Cutting a C₁₄H₁₄ hydrocarbon with one hexagon into fragments: lower bounds in the Hubbard model

The molecule is C₁₄H₁₄, with the SMILES C=CC=Cc1c(C=C)cccc1C=C. Its 14 carbons, numbered in that order, have one π orbital each, and the 14 bonds are 1–2–…–8, 9–10–11–12–13–14, 5–12 and 6–9. The Hamiltonian is H = −t Σ hᵢⱼ + U Σ nᵢ↑nᵢ↓, where hᵢⱼ = Σσ (c†ᵢσ cⱼσ + h.c.) hops along a bond. Here t = 1 and U = 12, so energies are in units of t.

We bound E₀, the lowest energy of this finite lattice model with 14 π electrons, using interacting pieces of at most six atoms.

Bounds are rounded outwards (lower ones down, upper ones up). Gaps and percentages come from the printed numbers.

From above, the best determinant found, which breaks spin symmetry with |n↑ − n↓| up to 0.99, gives −2.313 and a matrix-product state of bond dimension 200 gives E₀ ≤ −3.174, with a hopping energy of −6.20. For a lower bound, put xᵢ = nᵢ − 1 and qᵢ = xᵢ²/2. Since Σxᵢ = 0, the on-site terms equal 12Σqᵢ. If H is cut into pieces, E₀ is at least the sum of their lowest eigenvalues, each taken over all electron numbers N and spins S (Anderson's bound).

Start with the bonds. Each term is shared equally among those of the 14 pieces that contain it. Like pieces share a row.

piece | how many | N, S | energy ≥
−h₁₂ + 12q₁ + 6q₂ | 3 | 2, 0 | −0.4245
−h₂₃ + 6(q₂ + q₃) | 4 | 2, 0 | −0.6056
−h₄₅ + 6q₄ + 4q₅ | 5 | 2, 0 | −0.7016
−h₅₆ + 4(q₅ + q₆) | 2 | 2, 0 | −0.8285

So E₀ ≥ −3×0.4245 − 4×0.6056 − 5×0.7016 − 2×0.8285 = −8.8609. The pieces' ground states disagree: ⟨q₇⟩ is 0.022 in {7, 8} but 0.055 in {6, 7} (the symmetry-averaged trial state has 0.018). Moving a little of a term to the piece where it contributes the higher energy raises the sum.

The next table tunes the shares, then adds a free-electron piece that spans the whole graph (its minimum is −Σ|one-electron levels|), and then lets overlapping pieces trade terms Sᵢ·Sⱼ, xᵢxⱼ and longer hops that cancel in the sum. A piece that lies inside a larger one is dropped. A linking piece is a bond that those rings miss, with its neighbours if that makes at most six.

pieces | how many | atoms in each | equal | tuned | free piece | trades | gap/hopping energy | seconds
bonds | 14 | 2 | −8.861 | −8.478 | −8.478 | −8.478 | 86% | 1.3
stars (an atom and its neighbours) | 11 | 3–4 | −4.915 | −3.709 | −3.709 | −3.662 | 7.9% | 2.8
connected triples | 17 | 3 | −5.383 | −4.205 | −4.205 | −4.154 | 16% | 3.4
hexagons with linking pieces | 6 | 4–6 | −4.231 | −3.396 | −3.396 | −3.339 | 2.7% | 13
connected sets of four | 25 | 4 | −5.247 | −3.587 | −3.587 | −3.482 | 5.0% | 16
bonds with all their neighbours | 11 | 4–6 | −4.741 | −3.451 | −3.451 | −3.386 | 3.4% | 16

For the hexagons with linking pieces, the three steps remove 79%, 0% and 5% of the equal shares' gap.

Here is a whole certificate on the hexagons with linking pieces, with the shares from the column “tuned” rounded. Copies are images under the symmetry (6↔12, 7↔13, 8↔14, 9↔11). A piece's slack is its mean in the symmetry-averaged trial state less its bound.

piece | copies | N, S | energy ≥ | slack
−h₁₂ − 0.95h₂₃ − 0.4h₃₄ + 12q₁ + 11.95q₂ + 10.25q₃ − 0.15q₄ | 1 | 3, 1/2 or 5, 1/2 | −0.588 | 0.017
−0.05(h₂₃ + h₄₅) − 0.1h₃₄ + 0.05q₂ + 1.45q₃ + 1.4q₄ | 1 | 4, 0 | −0.042 | 0.006
−0.5h₃₄ − 0.95h₄₅ − 0.55(h₅₆ + h₅,₁₂) + 0.3q₃ + 10.75q₄ + 12.1q₅ + 0.55(q₆ + q₁₂) | 1 | 5, 1/2 | −0.627 | 0.093
−0.45h₅₆ − (h₆₇ + h₇₈) − 0.5h₆₉ − 0.05q₅ + 11.4q₆ + 12(q₇ + q₈) + 1.3q₉ | 2 | 5, 1/2 | −0.698 | 0.046
−0.5(h₆₉ + h₁₁,₁₂) − (h₉,₁₀ + h₁₀,₁₁) + 0.05(q₆ + q₁₂) + 10.7(q₉ + q₁₁) + 12q₁₀ | 1 | 5, 1/2 | −0.756 | 0.026

So E₀ ≥ −0.588 − 0.042 − 0.627 − 2×0.698 − 0.756 = −3.409. The slacks of all copies add up to 0.234, which is this certificate's gap up to rounding, and 40% of that lies in the piece on {3, 4, 5, 6, 12}. The best entry in the table of all the cuts gives −3.339 ≤ E₀ ≤ −3.174.